First hole band in a continuum model of twisted bilayer MoSe₂ at 3°, with a 5 meV bias

Take a moiré period of 6.3 nm and a mass of 0.6 mₑ, rounded so that a wave p = (h, j), in reciprocal vectors 60° apart, costs 84|p|² = 84(h² + hj + j²) meV. Summing over g = (1, 0), (−1, 1), (0, −1), and with illustrative couplings, one valley's holes see −22 Σ cos(g·r + 90°) + 2.5 in layer 1 and −22 Σ cos(g·r − 90°) − 2.5 in layer 2. Tunnelling out of layer 2 multiplies by −18 Σ exp(iq·r), over q = (−1/3, −1/3), (2/3, −1/3), (−1/3, 2/3). Bloch vector k has p = k + G + K in layer 1 and k + G − K in layer 2, with K = (1/3, 1/3). G is any reciprocal vector. With bands E₁(k) ≤ E₂(k) ≤ …, bound the first one's width W and the gap Δ = min E₂ − max E₁, and test whether the band is topological.

Bounds not marked as approximate are rounded outwards (lower ones down, upper ones up), scaled squared distances up and margins down. Percentages and bounds on W and Δ come from the printed numbers.

The potential is at least −59.7 and the tunnelling at most 54 in norm, so H ≥ 84|p|² − 113.7. Using that on the waves beyond a cutoff, in the Schur complement, gives a lower matrix to set against Ritz's. At Γ and ±K, combine each wave with its turns by 120°, which takes (1, 0) to (−1, 1), and by 240°, weighted by 1, ωᵐ and ω²ᵐ, with ω = exp(2πi/3). H conserves this rotation index m, and the waves with |p|² ≤ 1/3 give these small matrices:

k | m | layer: diagonal entry | size of coupling | lowest level ≤ | with more waves
Γ | 0 | 1: 28 + 2.5 − 22 cos 90° = 30.5; 2: 28 − 2.5 − 22 cos 90° = 25.5 | 36 | −8.0 | [−11.6, −11.5]
Γ | 1 | 1: 28 + 2.5 − 22 cos 210° ≈ 49.55; 2: 28 − 2.5 − 22 cos 210° ≈ 44.55 | 18 | 28.9 | [13.9, 14.0]
Γ | 2 | 1: 28 + 2.5 − 22 cos 330° ≈ 11.45; 2: 28 − 2.5 − 22 cos 330° ≈ 6.45 | 18 | −9.2 | [−10.5, −10.4]
K | 0 | 1: 28 + 2.5 − 22 cos 90° = 30.5; 2: −2.5 | 18√3 | −21.2 | [−27.1, −27.0]
K | 1 | 1: 28 + 2.5 − 22 cos 330° ≈ 11.45 | – | 11.5 | [0.6, 0.7]
K | 2 | 1: 28 + 2.5 − 22 cos 210° ≈ 49.55 | – | 49.6 | [25.9, 26.0]
−K | 0 | 1: 2.5; 2: 28 − 2.5 − 22 cos 90° = 25.5 | 18√3 | −19.2 | [−24.9, −24.8]
−K | 1 | 2: 28 − 2.5 − 22 cos 330° ≈ 6.45 | – | 6.5 | [−3.8, −3.7]
−K | 2 | 2: 28 − 2.5 − 22 cos 210° ≈ 44.55 | – | 44.6 | [23.4, 23.5]

In the whole zone |k| ≤ 1/√3, and one lower matrix serves for all levels below 2 if the omitted waves lie higher:

waves | omitted waves at least | upper − lower for E₁ and E₂ at the corners
24 | 84(√(13/3) − 1/√3)² − 113.7 ≈ 76 | up to about 1.3
42 | 84(√(19/3) − 1/√3)² − 113.7 ≈ 202 | up to about 0.022
72 | 84(√(31/3) − 1/√3)² − 113.7 ≈ 471 | up to about 4.8×10⁻⁵

The rotations and a mirror with complex conjugation leave 1/6 of the zone, a triangle with corners Γ = (0, 0), K′ = (2/3, −1/3) and K = (1/3, 1/3) (K′ is equivalent to −K). Cut it into cells, and let μ ≤ E₁ be the lower matrix's least eigenvalue. For any point c, μ − 84|k − c|² is concave in k, so its least value at the corners bounds the whole cell. With rounded entries, four triangles give E₁ ≥ −30.1:

corners | μ there | c | 84 × squared distance to c | least difference
Γ, (1/3, −1/6), (1/6, 1/6) | −11.6, −21.7, −22.9 | (0.24, 0.03) | 5.6, 2.5, 1.2 | −24.2
(1/6, 1/6), (1/3, −1/6), K | −22.9, −21.7, −27.1 | (0.33, 0.15) | 2.1, 8.4, 2.9 | −30.1
(1/3, −1/6), (1/2, 0), K | −21.7, −25.0, −27.1 | (0.33, 0.15) | 8.4, 2.2, 2.9 | −30.1
(1/3, −1/6), K′, (1/2, 0) | −21.7, −24.9, −25.0 | (0.58, −0.16) | 5.3, 1.9, 1.7 | −27.0

From above, freeze each cell's lowest state at its centre. Its energy is convex in k, so the corners prove E₁ ≤ −10.1:

corners | frozen state's energy there
Γ, (1/6, −1/12), (1/6, 1/6) | −10.1, −15.0, −20.7
(1/6, −1/12), (1/3, −1/6), (1/6, 1/6) | −16.1, −19.5, −18.7
(1/6, 1/6), (1/3, −1/6), K | −22.3, −14.2, −24.2
(1/3, −1/6), K′, K | −19.1, −18.7, −16.1

E₂ is bounded from below like E₁, after adding to the lower matrix a large multiple of the projector on the centre's lowest state, which has rank one. Conversely, E₁ ≤ −27.082 at K, E₁ ≥ −11.551 at Γ and E₂ ≤ −10.475 at Γ, so Δ ≤ 1.076 and W ≥ 15.531. The slack is the distance to that, as a share of it. Now bisect the worst cell repeatedly, each half keeping its parent's bound if that is better. Here the corner values and distances aren't rounded.

triangles, at most | min E₁ ≥ | max E₁ ≤ | min E₂ ≥ | W ≤ | slack | time
4 | −30.0 | −10.1 | −11.0 | 19.9 | 28% | 0.1 s
16 | −27.101 | −11.541 | −10.508 | 15.560 | 0.19% | 0.6 s

So 15.531 ≤ W ≤ 15.560 and 1.033 ≤ Δ ≤ 1.076 meV. The band is isolated, with Δ/W ≥ 0.066, and has m = 0, 0 and 0 at Γ, K and −K. Up to sign, their sum is the Chern number modulo 3, so that is a multiple of 3, perhaps zero.

As the phase varies from its 90°, these are the lowest state's m and the least margin by which it lies below the next:

phase | Γ | K | −K
10° | 0, by 50 | 0, by 65 | 0, by 61
40° | 0, by 37 | 0, by 54 | 0, by 50
70° | 0, by 15 | 0, by 37 | 0, by 31
100° | 2, by 5.4 | 0, by 24 | 0, by 17
130° | 2, by 18 | 0, by 20 | 0, by 13
160° | 2, by 11 | 0, by 23 | 0, by 16

So bands 1 and 2 touch at Γ between 70 and 100°.